The vertical singlet–triplet gap of p-xylylene, by partitioning

p-Xylylene, C₈H₈, is the planar ring C(CH₂)–CH–CH–C(CH₂)–CH–CH, numbered 1 to 6 in that order, with C7 on C1 and C8 on C4. The ring atoms lie on a circle in the yz plane, with z pointing from its centre to C1 and numbers increasing from +z towards +y, and outside bonds are radial (120° angles within substituents). Its bonds, and their symmetric copies, are C1–C2 = 1.46, C2–C3 = 1.36, C1–C7 = 1.36 and C–H = 1.09 Å. Ĥ is the Coulomb Hamiltonian of 8 π electrons (48 more are frozen) in 8 orbitals: π₁² π₂² π₃² π₄² of Hartree–Fock (RHF) in cc-pVDZ, and the 4 virtual π combinations closest to the STO-3G space. Its rounded integrals define a finite-basis problem, not the continuum one. Energies are in mEh, with totals counted from E(RHF) = −307.572 Eh. The Fock levels are π₁ −508 (17% each on C1 and C4), π₂ −406 (25% each on C1 and C4), π₃ −363, π₄ −267 (27% each on C7 and C8), π₅ 145 (25% each on C7 and C8), π₆ 267, π₇ 329 (27% each on C1 and C4) and π₈ 476 (18% each on C1 and C4). Percentages are uncertified weights of orbitals on atoms and, below, of vectors in excitations i → a of the RHF determinant (only the largest are listed). The active orbitals are then relaxed to minimize the mean energy of the two states below (CASSCF), and keep their names.

Bound G = E(triplet) − E(singlet) between the lowest states of each spin in these orbitals (labels in D₂h), from growing sets of perturbatively selected configurations. Bounds are rounded outwards. Widths are taken from the printed bounds; other table entries, intermediate steps and diagnostics use unrounded values.

As an exception, the bounds on G come from the printed bounds on the two energies. The Ritz bound U is rounded up.

Each set starts from the heaviest configuration in its spin's lowest state, as found by an untimed diagonalization. The kept configurations give a Ritz bound U, with residual r. Replacing Ĥ's block among the others by anything smaller gives a lower bound, as a small Schur complement. Two choices are a flat floor q, and a scaled diagonal U + κ(D − U), with D each configuration's mean energy. The best q and κ are found from that whole block, and proved by Cholesky factorizations. For small r, the scaled bound is usually about U − e₂/κ, where e₂ = Σr²/(D − U) is the second-order correction.

The singlet (480 ¹Ag states) starts from RHF's occupations. Its largest second-order terms are 13.9 (π₄² → π₅²), 9.37 (π₂ π₄ → π₅ π₇) and 8.79 (π₃² → π₆²). With a residual norm of 262.51 and q = 66, the flat bound is 34.81 − √(31.19² + 262.51²) ≈ −229.6.
kept | ms | U | ‖r‖ | q | flat bound | e₂ | κ | scaled bound | state that limits κ
1 | 99 | 3.7 | 263 | 66 | −229.6 | 93.8 | 0.12 | −215.6 | 36% π₄² → π₅²
5 | 100 | −33.0 | 243 | 203 | −194.1 | 66.4 | 0.30 | −182.7 | 29% π₃ π₄ → π₅ π₆
16 | 88 | −68.6 | 187 | 221 | −173.0 | 32.3 | 0.39 | −146.7 | 9.4% π₂ π₃ π₄ → π₅² π₆
43 | 92 | −97.6 | 117 | 401 | −130.6 | 9.50 | 0.43 | −123.6 | 15% π₂ π₃ π₄ → π₅² π₆
103 | 100 | −104.6 | 85.4 | 497 | −120.4 | 4.32 | 0.52 | −114.6 | 3.6% π₁² π₄² → π₆² π₇²
220 | 220 | −108.7 | 44.2 | 527 | −113.0 | 1.09 | 0.64 | −110.8 | 4.1% π₁ π₂ π₃ → π₆ π₇²
With 103 kept, the scaled bound is 4.6 under the uncertified −109.961, and the flat one 10. Plain U − e₂ is no bound: with 1 kept it gives −90.1, above that −109.961.

The triplet (596 ³B₁u states) starts from π₄ → π₅. Left outside is a state that is 55% π₃ → π₆, too low for a useful κ. With a residual norm of 252.92 and q = 89, the flat bound is 94.23 − √(5.23² + 252.92²) ≈ −158.8.
kept | ms | U | ‖r‖ | q | flat bound | e₂ | κ | scaled bound | state that limits κ
1 | 96 | 99.5 | 253 | 89 | −158.8 | – | – | – | 55% π₃ → π₆
5 | 190 | 57.0 | 239 | 204 | −124.2 | 74.2 | 0.26 | −104.4 | 16% π₁ → π₅
17 | 200 | 29.4 | 211 | 211 | −120.8 | 48.9 | 0.31 | −88.0 | 17% π₁ → π₅
52 | 170 | 0.5 | 165 | 273 | −94.6 | 24.7 | 0.43 | −57.5 | 4.7% π₁ π₄² → π₅² π₈
125 | 160 | −20.2 | 100 | 510 | −42.9 | 7.12 | 0.51 | −36.5 | 3.5% π₁² π₄² → π₅ π₆² π₇
270 | 370 | −27.1 | 57.6 | 811 | −31.6 | 1.98 | 0.61 | −30.7 | 4.5% π₁² π₄² → π₅ π₆² π₇
With 125 kept, the scaled bound is 7.0 under the uncertified −29.526, and the flat one 13. Plain U − e₂ is no bound: with 5 kept it gives −17.2, above that −29.526. Ignoring the signs outside the kept 125, as Gershgorin's discs do, would cut κ from 0.51 to −0.41.

Factorizations show that no other symmetry of either spin in this space falls below its bound. Row by row, with the better lower bound, G lies in [−162.5, 315.1], [−71.4, 239.7], [−19.4, 176.1], [40.1, 124.1], [68.1, 94.4] and [78.0, 83.7]. The last is [2.12, 2.28] eV, with a width of 7.1% of the uncertified |G| = 80.43 mEh. In this space the singlet is lower, as row 4 is the first to show.